Free energy of a mixed-spin Heisenberg cluster of five sites

Quantum spins a, c, d, e of size 3/2 and b of size 5/2 have H = ΣJ S·S′ = a·b + a·e + b·c + b·d + b·e + c·d + d·e. With ħ and Boltzmann's constant 1, bound F = −T ln Z at T = 4.

Bounds are rounded outwards (lower ones down, upper ones up), and the gaps between them come from the printed numbers.

There are 4⁴ × 6 = 1536 states. With X = S(S + 1) = 15/4 and 35/4, the means mₙ of Hⁿ over them are m₁ = 0, m₂ = ΣJ²XX′/3 = (4×(15/4)×(35/4) + 3×(15/4)²)/3 = 925/16 and, with three triangles, abe, bcd and bde, m₃ = (2/3)ΣΠ(JX) − ΣJ³XX′/6 = (2/3)(3×7875/64) − (2775/16)/6 = 3475/16. Exact integer traces give the next ones as 2429145/256, 3023825/32, 10410254885/4096.

Adding angular momenta, (a·b + a·e + b·e) ≥ −31/4, (b·c + b·d + c·d) ≥ −31/4 and d·e ≥ −15/4, so H ≥ −77/4. Parallel spins give the ceiling 87/4.

Z/1536 is the mean over the spectrum of φ(x) = exp(−(1/4)x), whose derivatives alternate in sign. A Gauss, Radau or Lobatto rule replaces the spectrum by a few weighted nodes with the same first K moments. It fixes none, one or both of those two ends as nodes, and the others are the roots of an orthogonal polynomial. By Hermite's remainder it overestimates Z if it has a node at −77/4, and otherwise underestimates it.
K = 2: Radau gives (925/6854) φ(−77/4) + 0.8650 φ(925/308) ≈ 16.605 + 0.408, so F ≥ −40.684.
   Radau gives 0.8911 φ(−925/348) + (925/8494) φ(87/4) ≈ 1.7319 + 0.0005, so F ≤ −31.545.
K = 3: Lobatto gives 0.0684172 φ(−77/4) + 0.86304 φ(−0.20133) + 0.06854 φ(87/4) ≈ 8.4180 + 0.9076 + 0.0003, so F ≥ −38.279.
   Gauss, from the roots of 592x² − 2224x − 34225, gives 0.6199 φ(−5.954) + 0.3801 φ(9.710) ≈ 2.746 + 0.034, so F ≤ −33.437.
K = 4: Radau, from the roots of x² − 8.366x − 43.97, gives 0.028388 φ(−77/4) + 0.71016 φ(−3.657) + 0.26145 φ(12.02) ≈ 3.493 + 1.772 + 0.013, so F ≥ −36.002.
   Radau, from the roots of 141040x² + 318176x − 5899775, gives 0.45544 φ(−7.6932) + 0.5113 φ(5.437) + 0.03328 φ(87/4) ≈ 3.117 + 0.131 + 0.0001, so F ≤ −34.060.
K = 5: Lobatto, from the roots of x² − 1.52402x − 42.5915, gives 0.0137871 φ(−77/4) + 0.558524 φ(−5.80854) + 0.4018 φ(7.333) + 0.02591 φ(87/4) ≈ 1.69635 + 2.38614 + 0.06425 + 0.00011, so F ≥ −35.038.
   Gauss, from the roots of x³ − 8.6840x² − 131.51x + 284.85, gives 0.3210 φ(−9.132) + 0.5641 φ(1.968) + 0.1149 φ(15.85) ≈ 3.1477 + 0.3449 + 0.0022, so F ≤ −34.352.
K = 6: Radau, from the roots of x³ − 13.813x² − 88.598x + 510.37, gives 0.0070747 φ(−77/4) + 0.42895 φ(−7.4156) + 0.48355 φ(3.9932) + 0.080430 φ(17.235) ≈ 0.870 + 2.739 + 0.178 + 0.001, so F ≥ −34.676.
   Radau, from the roots of x³ + 0.600017x² − 110.564x − 103.500, gives 0.218832 φ(−10.3318) + 0.5408 φ(−0.9388) + 0.2220 φ(10.67) + 0.01840 φ(87/4) ≈ 2.896 + 0.684 + 0.015 + 8×10⁻⁵, so F ≤ −34.466.

Twenty traces took 0.8 s. Gaps are relative to −T ln 1536 − F, which is 5.17 at the last row's midpoint, and K = 11 is skipped.
K | F ≥ | F ≤ | gap
6 | −34.676 | −34.466 | 4.1%
7 | −34.551 | −34.498 | 1.0%
8 | −34.525 | −34.510 | 0.29%
9 | −34.5159 | −34.5132 | 0.052%
10 | −34.51458 | −34.51398 | 0.012%
12 | −34.514141 | −34.514122 | 0.00037%
13 | −34.5141280 | −34.5141254 | 5.0×10⁻⁵%
For the lower bound at K = 6, the bond-by-bond floor −129/4 gives −35.251, and the floor −15.52 from a certified diagonalization gives −34.597.

The susceptibility has χT = tr M²e^(−H/T)/Z, with M = ΣSᶻ. The same rules bound that trace, on the spectrum weighted by M², and it is divided by the opposite bound on Z. The mean of M² over all states is ΣX/3 = 95/12, that of M²H is (2/9)ΣJXX′ = 925/24, and higher powers of H give 129175/192, 3297145/384, 488040175/3072, 5590574795/2048. With K = 12:
T | F ≥ | F ≤ | χT ≥ | χT ≤
16 | −119.055 | −119.054 | 5.908 | 5.909
8 | −61.747 | −61.746 | 4.569 | 4.570
4 | −34.515 | −34.514 | 3.083 | 3.084
2 | −22.485 | −22.475 | 1.91 | 1.95
1 | −18.35 | −17.69 | 0.57 | 3.37